The best order of 8 unequal ions on a ring

8 classical particles move on a circle of radius 1: 4 of kind A (charge q = 1), 3 of kind B (charge q = 3) and 1 of kind C (charge q = 6). A pair at chord distance r adds qq′/r. Find the order in the ground state, and enclose its energy E₀.

Bounds, including the cost of other orders, are rounded outwards (lower ones down, upper ones up), and the closest rival's energy down and its slack up. Percentages come from the printed bounds.

Clusters first. Each pair is best off diametrically opposite, which gives AA 6 × 0.5, AB 12 × 1.5, AC 4 × 3, BB 3 × 4.5, BC 3 × 9. So E₀ ≥ 73.5. The sum of a triple's three such pair energies has the minimum (certified as below) AAA 1.732 (×4), AAB 3.954 (×18), AAC 7.158 (×6), ABB 8.437 (×12), ABC 14.895 (×12), BBB 15.588 (×1), BBC 25.733 (×3). Each pair lies in 6 triples, and dividing the total by 6 gives E₀ ≥ 82.30. The 70 clusters of 4, divided by 15, give 89.35. The 56 clusters of 5, divided by 20, give 95.40.

In a fixed cyclic order a pair's angle θ stays between 0 and 2π, and with r = 2 sin(θ/2) its energy has a second derivative of at least (1/8)qq′. Under shifts δ with Σqδ = 0, the pairs' Taylor terms ½ × (1/8)qq′(δ − δ′)² add up to (19/16)Σqδ², as Σq = 19. So trial angles with net torques G (per radian) bound their whole order by E ≥ E_trial − Σ (4/19)G²/q. Take ABABABAC at 0, 42.3, 83, 123.6, 164.2, 204.9, 247.2, 303.6 degrees. For each later particle, a row gives the distance, the pair energy and the torque on that particle, each calculated from the angles.
A₁ | 0.722, 4.157303, 5.373 | 1.325, 0.75458, 0.4264 | 1.763, 1.702024, 0.4563 | 1.981, 0.504791, 0.035 | 1.953, 1.536123, −0.1696 | 1.666, 0.600297, −0.1994 | 0.945, 6.348524, −5.92
B₂ | 0.696, 4.313394, 5.8147 | 1.303, 6.90781, 4.0226 | 1.748, 1.715862, 0.4765 | 1.977, 4.55238, 0.3483 | 1.953, 1.536123, −0.1696 | 1.517, 11.862348, −5.0926
A₃ | 0.694, 4.323568, 5.8441 | 1.302, 0.768316, 0.4482 | 1.748, 1.715862, 0.4765 | 1.981, 0.504791, 0.035 | 1.876, 3.198673, −0.5916
B₄ | 0.694, 4.323568, 5.8441 | 1.303, 6.90781, 4.0226 | 1.763, 1.702024, 0.4563 | 2, 9, 0
A₅ | 0.696, 4.313394, 5.8147 | 1.325, 0.75458, 0.4264 | 1.876, 3.198673, 0.5916
B₆ | 0.722, 4.157303, 5.373 | 1.517, 11.862348, 5.0926
A₇ | 0.945, 6.348524, 5.92
particle | G | slack
A₁ | −0.0017 | 6.08×10⁻⁷
B₂ | −0.0269 | 5.08×10⁻⁵
A₃ | 0.0289 | 0.000176
B₄ | 0 | 0
A₅ | −0.0289 | 0.000176
B₆ | 0.0269 | 5.08×10⁻⁵
A₇ | 0.0017 | 6.08×10⁻⁷
C₈ | 0 | 0
The rows' pair energies sum to 15.603642 + 30.887917 + 10.51121 + 21.933402 + 8.266647 + 16.019651 + 6.348524. The minimum for ABABABAC is therefore in [109.57053, 109.57100].

trial for ABABABAC | lower | upper | gap/E₀
equal spacing | 100 | 111 | 10%
equilibrium rounded to 5° | 108.2 | 109.8 | 1.5%
equilibrium rounded to 1° | 109.526 | 109.576 | 0.046%
equilibrium rounded to 0.1° | 109.57053 | 109.57100 | 0.00043%
Measured from the final upper bound, the cluster bounds leave 33%, 25%, 18% and 13%.

The closest rival, AABBABAC, taken at 0, 27.8, 68.2, 124.7, 165.6, 206.5, 248.8, 305.1, has the torques −0.003, −0.019, 0.015, 0.02, −0.002, −0.011, −0.006, 0.004, so it can't go below its energy less its slack, 109.6194 − 0.0002 = 109.6192. Certifying all 19 orders (up to rotation and reflection) at their equilibria, in interval arithmetic, took 0.03 s. The table has the lowest 14 and the highest two.
rank | order | spacings, each to the nearest degree | E, at least
1 | ABABABAC | 42, 41, 41, 41, 41, 42, 56, 56 | 109.57096
2 | AABBABAC | 28, 40, 57, 41, 41, 42, 56, 55 | 109.6194
3 | AABABBAC | 28, 40, 41, 41, 57, 43, 56, 55 | 109.6320
4 | AABBBAAC | 28, 40, 57, 57, 40, 28, 55, 55 | 109.678
5 | AABACABB | 27, 40, 42, 56, 57, 43, 57, 40 | 109.700
6 | AAABBBAC | 27, 26, 40, 57, 57, 43, 56, 54 | 109.770
7 | AABABABC | 28, 40, 40, 40, 41, 41, 74, 55 | 109.777
8 | AABABACB | 27, 39, 40, 41, 42, 56, 74, 40 | 109.841
9 | AABABCAB | 26, 39, 41, 41, 74, 56, 42, 40 | 109.854
10 | AABBAABC | 28, 40, 56, 40, 27, 40, 74, 55 | 109.882
11 | AAABBABC | 27, 26, 40, 56, 41, 41, 74, 54 | 109.905
12 | AABAABBC | 28, 40, 39, 26, 40, 57, 75, 55 | 109.936
13 | AAABABBC | 27, 26, 39, 40, 41, 58, 75, 54 | 109.946
14 | AAABBACB | 26, 26, 39, 57, 43, 57, 74, 40 | 110.011
18 | AAABABCB | 26, 26, 39, 40, 41, 74, 74, 40 | 110.171
19 | AAAABBCB | 25, 25, 25, 39, 57, 75, 74, 39 | 110.388
The first equilibrium's energy is at most 109.57097. So 109.57096 ≤ E₀ ≤ 109.57097, and the ground state is ABABABAC. Any inequivalent order costs at least 0.048 more, about 0.044% of E₀.